A strict-correlation bound on the ground state of four electrons hopping on 6 sites of a kagome lattice

A finite lattice model has four spin-½ electrons, at most two per site. Along two unit vectors at 60°, the sites are A (0,0), B (0,1), C (1,1), D (2,1), E (0,2), F (0,3):

  A
   B C D
    E
     F

The softened Coulomb pair energy 500/√(r² + 9) is rounded to w = 158, 144, 139, 125, 118 at squared distances r² = 1, 3, 4, 7, 9. A pair on one site has w = 167. A trap 47r² around C gives the rounded site energies v = A 141, B 47, C 0, D 47, E 47, F 141. With n_i counting the particles on site i, the Hamiltonian is Ĥ = T + Σ v_i n_i + W, where W is the total repulsion and T hops with amplitude −t = −15 along the bonds AB, BC, BE, CD, CE, EF. E₀ is its lowest eigenvalue.

Bounds are rounded outwards (lower ones down, upper ones up). Gaps come from the printed numbers.

The pair energies are
    A   B   C   D   E   F
A 167 158 144 125 139 118
B     167 158 139 158 139
C         167 158 158 144
D             167 144 139
E                 167 158
F                     167

Upper bounds. Without hopping, the best configuration (list of occupied sites) is BCCD, with repulsion 158 + 158 + 139 + 167 + 158 + 158 = 938 and site energy 94, so E₀ ≤ 1032. A trial vector from diagonalizing 225 states of least |S_z| gives E₀ ≤ 981.49, with ⟨n⟩ = A 0.04, B 0.88, C 1.27, D 1.13, E 0.65, F 0.02 (rounding makes them total 3.99). Gaps are relative to the 50.51 that hopping gains.

Lower bounds. For any potential u, Ĥ = (T + Σ (v_i + u_i) n_i) + (W − Σ u_i n_i). The first part describes free fermions, and is at least the sum of its lowest filled levels, which are rounded down here. The second is classical, and is at least its minimum over the 90 configurations.
1. Take u = 0. The filled levels sum to −2·13.84 + 2·37.27 = 46.86. The classical minimum is 792, at AADF. So E₀ ≥ 838.86 (gap 282%).
2. Take u = −v, which leaves bare hopping. The filled levels sum to −2·36.22 − 2·9.28 = −91.00. The classical minimum is 938 + 94 = 1032, at BCCD. So E₀ ≥ 941.00 (gap 80%).
3. Take the mean field of the trial occupations, Σ_{j≠i} w_ij ⟨n_j⟩ + 83.5⟨n_i⟩, rounded and shifted: u = (40, 24, 16, 0, 46, 52). The filled levels sum to 2·3.45 + 2·50.19 = 107.28. The classical minimum is 806 − 184 = 622, at AAFF. So E₀ ≥ 729.28 (gap 499%).
4. Maximize over u, which is Kohn–Sham theory with the strictly correlated functional, and round: u = (0, 47, 75, 48, 52, 12). The filled levels sum to 2·52.62 + 2·87.65 = 280.54. The classical minimum is 868 − 175 = 693, at ACDE (tied with ACDF, BCCD, BCDE and CCDE). So E₀ ≥ 973.54 (gap 16%).

Before u is rounded, mixtures of the free ground states and of the classical minima share one density, A 0.05, B 0.95, C 1.32, D 1.00, E 0.65, F 0.02 (uncertified; rounding makes them total 3.99). The determinant of the filled levels is itself a trial state, with energy at most 983.6. The gap of 7.95 has two sources: the trial vector lies 1.57 above step 4's sum of levels and 6.38 above its classical minimum. Eight of the vector's likeliest configurations are
configuration | repulsion W | Σu | W − Σu above its minimum | probability
BCDE | 158 + 139 + 158 + 158 + 158 + 144 = 915 | 222 | 0 | 0.189
BCCD | 158 + 158 + 139 + 167 + 158 + 158 = 938 | 245 | 0 | 0.152
BBCD | 167 + 158 + 139 + 158 + 139 + 158 = 919 | 217 | 9 | 0.098
CCDE | 167 + 158 + 158 + 158 + 158 + 144 = 943 | 250 | 0 | 0.097
BCDD | 158 + 139 + 139 + 158 + 158 + 167 = 919 | 218 | 8 | 0.066
BCCE | 158 + 158 + 158 + 167 + 158 + 158 = 957 | 249 | 15 | 0.064
BDDE | 139 + 139 + 158 + 167 + 144 + 144 = 891 | 195 | 3 | 0.062
CDEE | 158 + 158 + 158 + 144 + 144 + 167 = 929 | 227 | 9 | 0.053

Changing the hopping, with u optimized anew and each gap relative to that hopping's gain:
t | E₀ ≥, with u = 0 | E₀ ≥, best u | E₀ ≤ | gap
3 | 879.3 | 1027.68 | 1029.21 | 55%
10 | 858.4 | 998.94 | 1006.00 | 27%
15 | 838.8 | 973.54 | 981.49 | 16%
30 | 766.9 | 891.12 | 899.65 | 6.4%
100 | 369.5 | 477.46 | 488.64 | 2.1%
300 | −829.1 | −730.68 | −716.99 | 0.78%